The Ising ferromagnet in a field on a two-dimensional net with coordination 3, 4 and 5, from its Lee–Yang zeros

The infinite net has sites A, B and C in each cell (r₁,r₂). The bonds are A–B, A–C, A–C(−1,0), B–B(0,1), B–C, C–C(0,1) and their translates, where a bare letter means cell 0. Relative to all spins up, each bond of unlike spins has weight u = e^(−2βJ) = 2/5, and each down spin z = e^(−2βh) = 2/3. Bound p = lim (ln Z)/N per site.

Bounds, including that on the zeros' angle, are rounded outwards (lower ones down, upper ones up). Gaps come from the printed numbers.

By Lee and Yang all zeros lie at z = e^(iθ), so p is the mean of g(x) = ½ ln(1/9 + (2/3)x) over x = 2 − 2cos θ in [0, 4], and g's derivatives alternate in sign. The cluster expansion p = Σ bₖzᵏ gives cₖ = ⟨cos kθ⟩ = −k bₖ, and then ⟨x⟩ = 2 − 2c₁, ⟨x²⟩ = 6 − 8c₁ + 2c₂, and so on.

A cell has one site of coordination 3, one site of coordination 4 and one site of coordination 5, six bonds, one triangle and one four-ring. Expanding the density of down spins on Weitz's tree of self-avoiding walks gives, per cell of three sites:
3b₁ = u³ + u⁴ + u⁵, so c₁ = −104/3125
3b₂ = u⁵ + (5/2)u⁶ − (5/2)u⁸ − u⁹ − (3/2)u¹⁰, so c₂ ≈ −0.01228
3b₃ = u⁶ + 3u⁷ + 2u⁸ − (5/3)u⁹ − 8u¹⁰ − 10u¹¹ + (7/3)u¹² + 6u¹³ + 3u¹⁴ + (10/3)u¹⁵, so c₃ ≈ −0.008718
3b₄ = u⁷ + 3u⁸ + 5u⁹ + (13/2)u¹⁰ − 16u¹¹ − (175/4)u¹² − 12u¹³ + 31u¹⁴ + 41u¹⁵ + (131/4)u¹⁶ − 9u¹⁷ − (43/2)u¹⁸ − 10u¹⁹ − (35/4)u²⁰, so c₄ ≈ −0.005665
3b₅ = 7u⁹ + 13u¹⁰ + 6u¹¹ − 19u¹² − 74u¹³ − 111u¹⁴ − (74/5)u¹⁵ + 237u¹⁶ + 296u¹⁷ − 19u¹⁸ − 206u¹⁹ − (924/5)u²⁰ − 122u²¹ + 49u²² + 83u²³ + 35u²⁴ + (126/5)u²⁵, so c₅ ≈ −0.004106
3b₆ = u⁸ + 7u¹⁰ + 26u¹¹ + (33/2)u¹² − 31u¹³ − (221/2)u¹⁴ − (878/3)u¹⁵ − 315u¹⁶ + 463u¹⁷ + (8033/6)u¹⁸ + 802u¹⁹ − 687u²⁰ − 1844u²¹ − 1441u²² + 394u²³ + (7111/6)u²⁴ + 866u²⁵ + 411u²⁶ − (772/3)u²⁷ − (659/2)u²⁸ − 126u²⁹ − 77u³⁰, so c₆ ≈ −0.003957
The next cₖ are about −0.00310, −0.00247, −0.00222, −0.00188.

For k = 0, 1, …, the moments mₖ = ⟨xᵏ⟩ begin 1, 6458/3125, then about 6.24168, 20.8685, 73.1678, 263.710. The means of (4 − x)xᵏ begin 6042/3125, then about 2.02456, 4.09825, 10.3061, 28.9615. These means, and the rules and series below, use the unrounded cₖ.

A Gauss, Radau or Lobatto rule replaces the spectrum by a few weighted nodes with the same moments up to order K, fixing none, one or both ends of x's range as nodes. The others are the roots of a polynomial that is orthogonal under the weight which vanishes at those ends. The rule integrates a Hermite interpolant of g, whose remainder has one sign, so rules with a node at 0 give lower bounds and the others upper bounds.
K = 1: Lobatto gives 0.48336 g(0) + 0.5166 g(4) ≈ −0.5310 + 0.2639, so p ≥ −0.268.
   Gauss gives g(2.06656), so p ≤ 0.199.
K = 2: Radau gives 0.3158 g(0) + 0.6842 g(3.020) ≈ −0.3469 + 0.2578, so p ≥ −0.090.
   Radau gives 0.6548 g(1.047) + 0.34523 g(4) ≈ −0.0693 + 0.1764, so p ≤ 0.108.
K = 3: Lobatto gives 0.2333 g(0) + 0.5062 g(2.024) + 0.2605 g(4) ≈ −0.2563 + 0.0959 + 0.1331, so p ≥ −0.028.
   Gauss, from the roots of x² − 4.04345x + 2.11434, gives 0.4840 g(0.6171) + 0.51596 g(3.4264) ≈ −0.1571 + 0.2254, so p ≤ 0.069.
K = 4: Radau, from the roots of x² − 5.0275x + 5.0864, gives 0.18452 g(0) + 0.40024 g(1.404) + 0.41524 g(3.624) ≈ −0.203 + 0.009 + 0.192, so p ≥ −0.002.
   Radau, from the roots of x² − 3.0404x + 1.0640, gives 0.38266 g(0.4035) + 0.40876 g(2.637) + 0.20858 g(4) ≈ −0.185 + 0.128 + 0.107, so p ≤ 0.050.

Gaps are relative to the last row's midpoint, p ≈ 0.0263, and K = 9 is skipped.
K | p ≥ | p ≤ | gap/p
5 | 0.011 | 0.040 | 110%
6 | 0.018 | 0.034 | 61%
7 | 0.0215 | 0.0308 | 35%
8 | 0.0234 | 0.0290 | 21%
10 | 0.0252 | 0.0273 | 8.0%
These rules and 10 exact moments took 2 s. Up to K = 4 the lower rules don't beat the trivial p ≥ 0. The cluster expansion begins with about 0.02219 + 0.002729 + 0.0008610 + 0.0002798 ≈ 0.02606. Over a range of z, until the bounds grow wide, K = 8 gives:
z | p ≥ | p ≤
1/10 | 0.003392 | 0.003393
1/4 | 0.008755 | 0.008757
1/2 | 0.01845 | 0.01888
2/3 | 0.0234 | 0.0290

The magnetization is M = ⟨(5/9)/(1/9 + (2/3)x)⟩. That function's derivatives have the opposite signs, so the K = 10 rules swap sides and give 0.913 ≤ M ≤ 0.957. The lowest node of the upper rule for p, x = 0.08583, proves that zeros come within 0.295 radians of z = 1.